Relaxation rate of a facilitated spin chain with a softened constraint

In equilibrium the sites of an infinite chain independently hold 0 or 1, with probabilities 1/5 and 4/5. Site i is redrawn at rate 1 if at least one of the sets {i − 1, i + 3} and {i + 2, i + 3} holds only 1's, and at rate 1/10 otherwise. Bound the generator's gap Δ.

All bounds are rounded outwards (lower ones down, upper ones up). The percentage width comes from the printed bounds, as does the percentage after “at least”, which is rounded down.

Minus the generator is H = Σhᵢ, where hᵢ = g(1 − average over site i), and the rate g depends on the context, which is written with a dot for that site. Comparison with independent sites gives Δ ≥ 1/10.

On 2 free sites (in parentheses) between fixed ones, the nonzero blocks of H are
0(00,01,10,11)000 (and 4 more with this spectrum): [[8,−4,−4,0], [−1,5,0,−4], [−1,0,5,−4], [0,−1,−1,2]]/50, eigenvalues 0, 1/10 (×2), 1/5
0(00,01,10,11)001 (and 3 more with this spectrum): [[8,−4,−4,0], [−1,5,0,−4], [−1,0,41,−40], [0,−1,−10,11]]/50, characteristic polynomial x(10x − 1)(500x² − 600x + 91), eigenvalues 0, 1/10, (30 − √445)/50, (30 + √445)/50
0(00,01,10,11)011 (and 3 more with this spectrum): [[44,−40,−4,0], [−10,14,0,−4], [−1,0,41,−40], [0,−1,−10,11]]/50, eigenvalues 0, 1/10, 1, 11/10
0(00,01,10,11)111 (and 2 more with this spectrum): [[8,−4,−4,0], [−1,5,0,−4], [−1,0,5,−4], [0,−1,−1,2]]/5, eigenvalues 0, 1 (×2), 2

On 3 free sites, the slowest blocks of H are
0(000,001,010,011,100,101,110,111)000 (and 1 more with this spectrum): [[12,−4,−4,0,−4,0,0,0], [−1,9,0,−4,0,−4,0,0], [−1,0,9,−4,0,0,−4,0], [0,−1,−1,6,0,0,0,−4], [−1,0,0,0,9,−4,−4,0], [0,−1,0,0,−1,6,0,−4], [0,0,−1,0,−1,0,6,−4], [0,0,0,−1,0,−1,−1,3]]/50, eigenvalues 0, 1/10 (×3), 1/5 (×3), 3/10
0(000,001,010,011,100,101,110,111)001 (and 4 more with this spectrum): [[12,−4,−4,0,−4,0,0,0], [−1,9,0,−4,0,−4,0,0], [−1,0,45,−40,0,0,−4,0], [0,−1,−10,15,0,0,0,−4], [−1,0,0,0,9,−4,−4,0], [0,−1,0,0,−1,6,0,−4], [0,0,−1,0,−1,0,42,−40], [0,0,0,−1,0,−1,−10,12]]/50, characteristic polynomial x(10x − 1)²(5x − 1)(500x² − 600x + 91)(125x² − 175x + 39), eigenvalues 0, 1/10 (×2), (30 − √445)/50, 1/5, (35 − √445)/50, …

Upper bounds. A test function Σₓe^(ikx)uₓ gives Δ ≤ f/S, its Dirichlet form over its variance, per site. Below, [w] is 1 where the string w occurs and 0 elsewhere. For u = [0110] at k = 2π/3, f sums probability × rate × |change|² over one direction of each move that contributes: 0(1→0)10 16/625 × 1/50 × 1; 0(1→0)110 64/3125 × 1/50 × 1; 01(1→0)000 16/15625 × 1/50 × 1; 01(1→0)001 64/15625 × 1/5 × 1; 01(1→0)010 64/15625 × 1/50 × 1; 01(1→0)011 256/15625 × 1/5 × 1; 01(1→0)110 256/15625 × 1/50 × 1; 011(1→0)000 64/78125 × 1/50 × 1; 011(1→0)001 256/78125 × 1/5 × 1; 011(1→0)010 256/78125 × 1/50 × 1; 011(1→0)011 0.01311 × 1/5 × 1; 011(1→0)100 256/78125 × 1/50 × 1; 011(1→0)101 0.01311 × 1/5 × 1; 011(1→0)110 0.01311 × 1/50 × 4; 011(1→0)111 0.05243 × 1/5 × 1; 111(1→0)110 0.05243 × 1/50 × 1. S is the Fourier sum of the covariances at all distances, and both come from unrounded values. The best few distinct bounds from each length of string, with k the best multiple of π/2 or π/3 for each u:
u | mean | covariance at distance 0, 1, … | k | S | f | Δ ≤
[0] | 1/5 | 4/25 | 0 | 4/25 | 0.1266 | 0.792
[01] | 4/25 | 84/625, −16/625 | π | 116/625 | 0.1575 | 0.849
[11] | 16/25 | 144/625, 64/625 | 0 | 272/625 | 0.374 | 0.860
[101] | 16/125 | 0.112, −256/15625, 64/15625 | π | 0.1526 | 0.1290 | 0.846
[111] | 64/125 | 0.250, 0.147, 0.0655 | 0 | 2112/3125 | 245344/390625 | 697/750
[0110] | 16/625 | 0.0249, −0.000655, −0.000655, 0.00262 | 2π/3 | 0.03150 | 0.02408 | 0.765
[11101] | 256/3125 | 0.0752, −0.00671, −0.00671, −0.00671, … | π | 0.0920 | 0.0773 | 0.841
[010010] | 16/15625 | 0.00102, −1.05×10⁻⁶, −1.05×10⁻⁶, 0.0000317, … | 0 | 0.001088 | 0.001089 | 1.01
Optimizing u on 2, 3, 7, 9 sites (2, 4, 64, 256 parameters, 0.6 s) gives Δ ≤ 0.787, 0.780, 0.470, 0.465 at k = 0.

Lower bounds. Let εₘ be the least nonzero level of m consecutive terms with the worst fixed boundary. Terms more than 3 apart commute, so their products are ≥ 0, and ‖h‖ ≤ 1. Squaring the block and adding its translates, as Knabe did, then gives Δ ≥ (mεₘ − 3²)/(m − 3), which no length below makes positive. More flexibly, a semidefinite program makes Σᵢⱼhᵢhⱼ/(m − |i − j|) − γΣhᵢ/m + Y⊗1 − 1⊗Y ≥ 0 on the block, where Y acts on the excited states of m − 1 terms, within each class of strings that they connect. Over all translates Y cancels and only distant products are missing, so H² ≥ γH and Δ ≥ γ.
m | largest matrix | εₘ ≥ | that boundary | unknowns in Y | γ | seconds
4 | 16 | 1/10 | 0…000 | 448 | 0.229 | 0.2
5 | 32 | 1/10 | 0…000 | 1920 | 0.230 | 2
6 | 64 | 1/10 | 0…000 | 7936 | 0.233 | 93
7 | 128 | 0.099999 | 0…000 | – | not run | 0.2
8 | 256 | 0.099999 | 0…000 | – | not run | 0.8

What mattered at m = 5. Each version of that inequality is limited by a worst block state (uncertified), whose products at distance 0, 1, … add up to about the best γ, in units of its energy. With Y = 0 it has 67, ≈0, 12, 21, <1% of its energy on successive terms, whereas Y forces equal shares.
version | % of its energy in the leading contexts | products by distance | γ
Y = 0 | 0·111: 44, 1·111: 24, 0·011: 10, 0·110: 6, the rest: 16 | 0.8580, 0.0260, −0.2940, −0.5330, 0.0022 | 0.0592
no products beyond distance 3 | 1·110: 45, 1·010: 13, 1·100: 12, 0·110: 11, the rest: 19 | 0.158, 0.001, −0.006, 0.077 | 0.229
full | 1·110: 46, 1·010: 13, 1·100: 12, 0·110: 11, the rest: 18 | 0.157, 0.0003, −0.005, 0.078, 0.0003 | 0.230

So 0.233 ≤ Δ ≤ 0.465, a width of 50% of the upper bound. The level ε₈ ≤ 0.100001, with ≈0, ≈0, ≈0, ≈0, ≈0, 33, 33, 33% (100% in all before rounding) of its energy on successive terms (averaged over its degenerate states), lies at least 57% below Δ: the ends put it inside the bulk gap.